He⁺ in an anisotropic trap, m = 1: a lower bound from the local energy, built term by term

An electron moves at distance r from a charge 2 fixed at the origin, and at distance ρ from the z axis. A harmonic trap centred on the origin has frequency 0.25 along z and 0.08 across. E is the lowest level with angular momentum 1 about the z axis. In atomic units
  H = −∇²/2 + V, with V = −2/r + 2ρ²/625 + z²/32.
A large variational calculation gives E ≈ −0.445048 (computed). The task is to prove a lower bound without a basis set.

The configurations are 0 ≤ ρ ≤ r, and V = −2/r + r²/32 − 561ρ²/20000. The lowest state is unique and has no nodes beyond those that its symmetry forces, so it is χ times a function of r and ρ, where χ = x + iy. As ∇²χ = 0, ∇²(χf) = χΔf, where Δf = ∇²f + 2∇χ·∇f/χ. Then
  |∇r|² = 1, |∇ρ|² = 1, ∇r·∇ρ = ρ/r, Δr = 4/r, Δρ = 3/ρ.

The local energy of φ = χ exp(−S) is
  W = Hφ/φ = V + ΔS/2 − |∇S|²/2.
For any state ψ of this form, integration by parts gives ⟨ψ|H − W|ψ⟩ = ∫|∇ψ − ψ∇φ/φ|²/2 ≥ 0, so E ≥ inf W (Barta's inequality). Here S must be finite inside the region. It may have cusps, but no kink across a surface, which would add a delta function to W. W is concave in the coefficients of S, so optimizing them is a convex problem with one constraint for each configuration, and only a few constraints are active. Adding a multiple of f to S changes W at the rate Δf/2 − ∇S·∇f. It can raise the best bound by at most its coefficient times the sum of these rates, weighted by the active constraints' Lagrange multipliers. Limits are for ε → 0⁺. Where W diverges, the constraint is that its leading coefficient is not negative, and the rates are those of that coefficient. The rates use the printed coefficients. Multipliers and optimized values are only computed. The multipliers add up to 1, apart from those where W diverges, and negligible ones are left out. “Proved” means that W ≥ the bound, with its denominators cleared, was verified rigorously for all configurations by Bernstein subdivision. Proved bounds are rounded down, and the gaps and their percentages come from the bounds and E as printed.

Start with S = αr, for which
  W = 2(α − 1)/r − α²/2 + r²/32 − 561ρ²/20000.
With α = 1.02, E ≥ −0.488 is proved, which leaves a gap of 0.043 to the computed E.
At the optimum, the active constraint is:
  (1) r = 1.95, ρ = 1.95 (perpendicular to the axis): multiplier 1
Constraint (1) lies on r = ρ, where
  W = 2(α − 1)/ρ − α²/2 + 2ρ²/625.

Each new term comes from a scan of simple ones, with constants sized from the variational wave function. Every candidate in turn is added, with all the coefficients roughly optimized, and one is picked by how much of the gap it closes, with a penalty for a long Δf. The other candidates shown are sampled afterwards, favouring those that gain, but leaving out any that beat it or nearly tie. Pairs of the candidates shown are tried too, though some may be skipped. A pair is kept only if it looks clearly better than those tried that include the term picked and have no tiny coefficient. The search also tries dropping a term that it added earlier, or changing any constant in it. These tries are reported only when they are adopted.

Round 1. About 70 candidates are tried for a term βf, including these:
  f = ln(2 + r²), Δf = 10/(2 + r²) − 4r²/(2 + r²)².
  f = ln(5 + ρ²), Δf = 8/(5 + ρ²) − 4ρ²/(5 + ρ²)².
  f = r/(20 + ρ²), Δf = 80(20 − 2r² + ρ²)/(r(20 + ρ²)³).
  f = ρ²/(20 + ρ²), Δf = 3200/(20 + ρ²)³.
  f = r(r² − ρ²)/(2 + r), Δf = 2(20r² − 16ρ² + 10r³ − 6rρ² + r⁴)/(r(2 + r)³).
  f = r²/(5 + r²), Δf = 10(25 + r²)/(5 + r²)³.
With all the coefficients optimized again:
  f | rate at (1) | best β | bound
  ln(2 + r²) | −0.050 | −0.13 | −0.482
  ln(5 + ρ²) | −0.096 | −0.083 | −0.480
  r/(20 + ρ²) | −0.0045 | −0.96 | −0.483
  ρ²/(20 + ρ²) | −0.022 | −0.37 | −0.479
  r(r² − ρ²)/(2 + r) | 0.49 | 0.059 | −0.459
  r²/(5 + r²) | −0.046 | −0.16 | −0.481
Keep r(r² − ρ²)/(2 + r), so that S = αr + βr(r² − ρ²)/(2 + r).
With β = 0.06 and α = 1.027, E ≥ −0.4589 is proved, which leaves a gap of 0.014.
At the optimum, the active constraints are:
  (1) r = 1.82, ρ = 1.82 (perpendicular to the axis): multiplier 0.81
  (2) r = 2.2, ρ = 0.1 (at 3° to the axis): multiplier 0.19

Round 2. About 70 candidates are tried for a term γf, including these:
  f = ρ⁴/r³, Δf = 24ρ²/r³ − 24ρ⁴/r⁵.
  f = rρ²/(2 + r), Δf = 8r/(2 + r) + 8ρ²/(r(2 + r)) − 10ρ²/(2 + r)² + 2rρ²/(2 + r)³.
  f = (r² − ρ²)/(5 + r), Δf = 2/(5 + r) − 8r/(5 + r)² + 8ρ²/(r(5 + r)²) + 2r²/(5 + r)³ − 2ρ²/(5 + r)³.
  f = ρ²/(r(1 + r)), Δf = 8/(r(1 + r)) − 6ρ²/(r³(1 + r)) − 6ρ²/(r²(1 + r)²) + 2ρ²/(r(1 + r)³).
  f = ρ², Δf = 8.
  f = ρ²/(5 + r), Δf = 8/(5 + r) − 8ρ²/(r(5 + r)²) + 2ρ²/(5 + r)³.
With all the coefficients optimized again:
  f | rates at (1), (2) | weighted sum | best γ | bound
  ρ⁴/r³ | −1.0, 0.011 | −0.81 | −0.00077 | −0.4579
  rρ²/(2 + r) | 0.54, 2.1 | 0.84 | 0.013 | −0.4484
  (r² − ρ²)/(5 + r) | 0.147, −0.637 | −0.0020 | no gain (meaning under about 1% of what is left to gain)
  ρ²/(r(1 + r)) | −0.23, 0.57 | −0.078 | −0.0066 | −0.4582
  ρ² | 0.26, 4.0 | 0.97 | 0.011 | −0.4503
  ρ²/(5 + r) | −0.035, 0.55 | 0.076 | 0.079 | −0.4555
Keep rρ²/(2 + r), so that S = αr + βr(r² − ρ²)/(2 + r) + γrρ²/(2 + r).
With γ = 0.013, β = 0.0704 and α = 1.009, E ≥ −0.4485 is proved, which leaves a gap of 0.0035.
At the optimum, the active constraints are:
  (1) r = 2.9, ρ = 2.9 (perpendicular to the axis): multiplier 0.58
  (2) r = 0.98, ρ = 0.98 (perpendicular to the axis): multiplier 0.27
  (3) r = 2.5, ρ = 0 (along the axis): multiplier 0.15
Constraint (3) lies on ρ = 0, where
  W = 2(α − 1)/r + r²/32 + (5β + 4γ)r/(2 + r) − 5βr²/(2 + r)² + βr³/(2 + r)³ − (α + 3βr²/(2 + r) − βr³/(2 + r)²)²/2.

Round 3. About 70 candidates are tried for a term δf, including these:
  f = ρ³/r², Δf = 15ρ/r² − 14ρ³/r⁴.
  f = ρ⁴/r³.
  f = r² − ρ², Δf = 2.
  f = ρ³/(5 + r)², Δf = 15ρ/(5 + r)² − 20ρ³/(r(5 + r)³) + 6ρ³/(5 + r)⁴.
  f = ρ²/(1 + r)², Δf = 8/(1 + r)² − 16ρ²/(r(1 + r)³) + 6ρ²/(1 + r)⁴.
  f = r²/(5 + r), Δf = 10/(5 + r) − 8r/(5 + r)² + 2r²/(5 + r)³.
One more from the sample is left out, because its weighted sum of rates is unreliable.
With all the coefficients optimized again:
  f | rates at (1), (2), (3) | weighted sum | best δ | bound
  ρ³/r² | −0.89, −0.51, 0 | −0.65 | −0.0025 | −0.44744
  ρ⁴/r³ | −1.1, −1.0, 0 | −0.91 | −0.0015 | −0.44740
  r² − ρ² | 1, 1, −5.2 | 0.07 | 0.0017 | −0.44831
  ρ³/(5 + r)² | −0.13, 0.090, 0 | −0.051 | −0.033 | −0.44767
  ρ²/(1 + r)² | −0.12, −0.060, 0.33 | −0.036 | −0.0089 | −0.44819
  r²/(5 + r) | −0.17, 0.42, −0.19 | −0.014 | −0.015 | −0.44828
Keep ρ⁴/r³, so that S = αr + βr(r² − ρ²)/(2 + r) + γrρ²/(2 + r) + δρ⁴/r³.
With δ = −0.0015, γ = 0.0135, β = 0.07 and α = 1.008, E ≥ −0.4475 is proved, which leaves a gap of 0.0025.

So far, S = 1.008r + 0.07r(r² − ρ²)/(2 + r) + 0.0135rρ²/(2 + r) − 0.0015ρ⁴/r³
gives E ≥ −0.4475. The gap is 5.7% of the first one. Optimized, all the terms give −0.4474, and leaving out one that was added earlier would give:
  without r(r² − ρ²)/(2 + r): −0.476
  without rρ²/(2 + r): −0.4579

The search went further. Those steps are left out, as each gained little or was not proved, but they did lead to a better bound. The best one proved is E ≥ −0.4473, which leaves a gap of 0.0023, and comes from
  S = 1.0033r + 0.0714r(r² − ρ²)/(2 + r) + 0.0145rρ²/(2 + r) − 0.0013ρ⁴/r³ + 0.009r²/(2 + r²).